Is SrBr₂ linear or bent?

Let ρ be the departure of the Br–Sr–Br angle of SrBr₂ from 180°, in radians, and model the bend as motion in a whole plane with radius ρ. In cm⁻¹,

H = −0.151∇² + V, V = 225ρ² + 599ρ⁴.

V was fitted to MP2/def2-TZVPP energies along a relaxed scan to ρ = 1.4 (rms error 10 cm⁻¹), and K = 0.151 comes from the mass-weighted length of that path's inner part; the rounded numbers define H. Its levels E(n, ℓ) have n radial nodes and angular momentum ℓ. Bound γ = 1 − 4[E(0,1) − E(0,0)]/[E(1,0) − E(0,0)], which is −1 for a harmonic linear molecule and +1 for a rigidly bent one. All claims are about this model, not about experiment.

Bounds, including derived ones, are rounded outwards (lower ones down, upper ones up). Slacks come from the printed numbers.

V is lowest at 180°, with harmonic quantum 2√(0.151·225) = 11.66. Put t = ρ². The uncertainty relation in sector ℓ is ⟨−∇²⟩⟨t⟩ ≥ (ℓ + 1)², so a line under V(t) gives a bound. V exceeds its tangent at t = b by 599(t − b)². For ℓ = 0, b = 0.02 gives −0.240 + 2√(0.151·248.96), so E(0,0) ≥ 12.02. For ℓ = 1, b = 0.05 gives −1.498 + 4√(0.151·284.9), so E(0,1) ≥ 24.73. For ℓ = 2, b = 0.07 gives −2.935 + 6√(0.151·308.86), so E(0,2) ≥ 38.04.

From above, the radial function ρ^p exp(−kt) has ⟨tʲ⟩ = (p + 1)…(p + j)/(2k)ʲ and kinetic energy 2Kk(1 + ℓ²/p), or 2Kk at ℓ = 0. For ℓ = 0, p = 0 and k = 21.6 give kinetic energy 6.52320 and ⟨V⟩ = 5.20833 + 0.64193, so E(0,0) ≤ 12.3735. For ℓ = 1, p = 1 and k = 22.5 give kinetic energy 13.5900 and ⟨V⟩ = 10.0000 + 1.7748, so E(0,1) ≤ 25.365. For ℓ = 2, p = 2 and k = 23.3 give kinetic energy 21.1098 and ⟨V⟩ = 14.4850 + 3.3101, so E(0,2) ≤ 38.905.

Barta's bound, the least local energy Hψ/ψ of a nodeless radial function, can follow the shape of V. The function exp(−47.466t)(1 + 0.871t)^31 has local energy

(12.3609 + 21.9772t − 9.36742t² + 181.775t³ + 454.426t⁴)/(1 + 0.871t)²,

which dips to 12.36086 at t = 0 and 12.36129 at t = 0.044. The table gives its minimum, checked by Sturm's theorem, and each bound's slack, which is its distance to the opposite bound in the last row of the final table, relative to the zero-point energy 12.37.

ℓ | Barta's function | bound | slack | slack of the tangent | slack from above
0 | exp(−47.466t)(1 + 0.871t)^31 | 12.3608 | 0.044% | 2.8% | 0.059%
1 | ρ exp(−48.56t)(1 + 0.836t)^33 | 25.332 | 0.12% | 5.0% | 0.14%
2 | ρ² exp(−51.403t)(1 + 0.749t)^40 | 38.854 | 0.18% | 6.8% | 0.24%

E(1,0) has a node, so Barta's bound does not reach it. Write V = −5.635991 + 341.206ρ² + 599(ρ² − 0.097)², and replace the square of R = ρ² − 0.097 by RPR ≤ R², where P projects on N states of the oscillator in front, as Bazley and Fox do. That lowers every level and leaves a finite matrix. With Ritz values from above, in N + 1 states:

N | E(0,0) | E(0,1) | E(0,2) | E(1,0) | γ | time
1 | [12.14, 12.38] | [24.84, 25.37] | [38.10, 38.91] | [37.7, 39.6] | [−1.10, −0.81] | 10 ms
2 | [12.3634, 12.3663] | [25.3446, 25.3474] | [38.8740, 38.8760] | [38.4, 39.6] | [−0.995, −0.906] | 10 ms
3 | [12.36600, 12.36623] | [25.34647, 25.34735] | [38.8740, 38.8759] | [39.4550, 39.4582] | [−0.91687, −0.91645] | 10 ms
4 | [12.366216, 12.366218] | [25.347307, 25.347311] | [38.875786, 38.875814] | [39.4550, 39.4581] | [−0.91683, −0.91660] | 10 ms
5 | [12.366217, 12.366218] | [25.347308, 25.347311] | [38.875807, 38.875811] | [39.457854, 39.457899] | [−0.916621, −0.916616] | 10 ms

So in this model SrBr₂ is close to the linear limit. E(1,0) − E(0,2), which is zero for an oscillator, lies in [0.58204, 0.58210]; first order in 599ρ⁴ gives 2·599·0.151/225 = 0.804.

Gaps and ratios use the printed bounds unless stated. Intermediate decimals and uncertified values are each rounded from full precision. The verdict uses the row N = 5.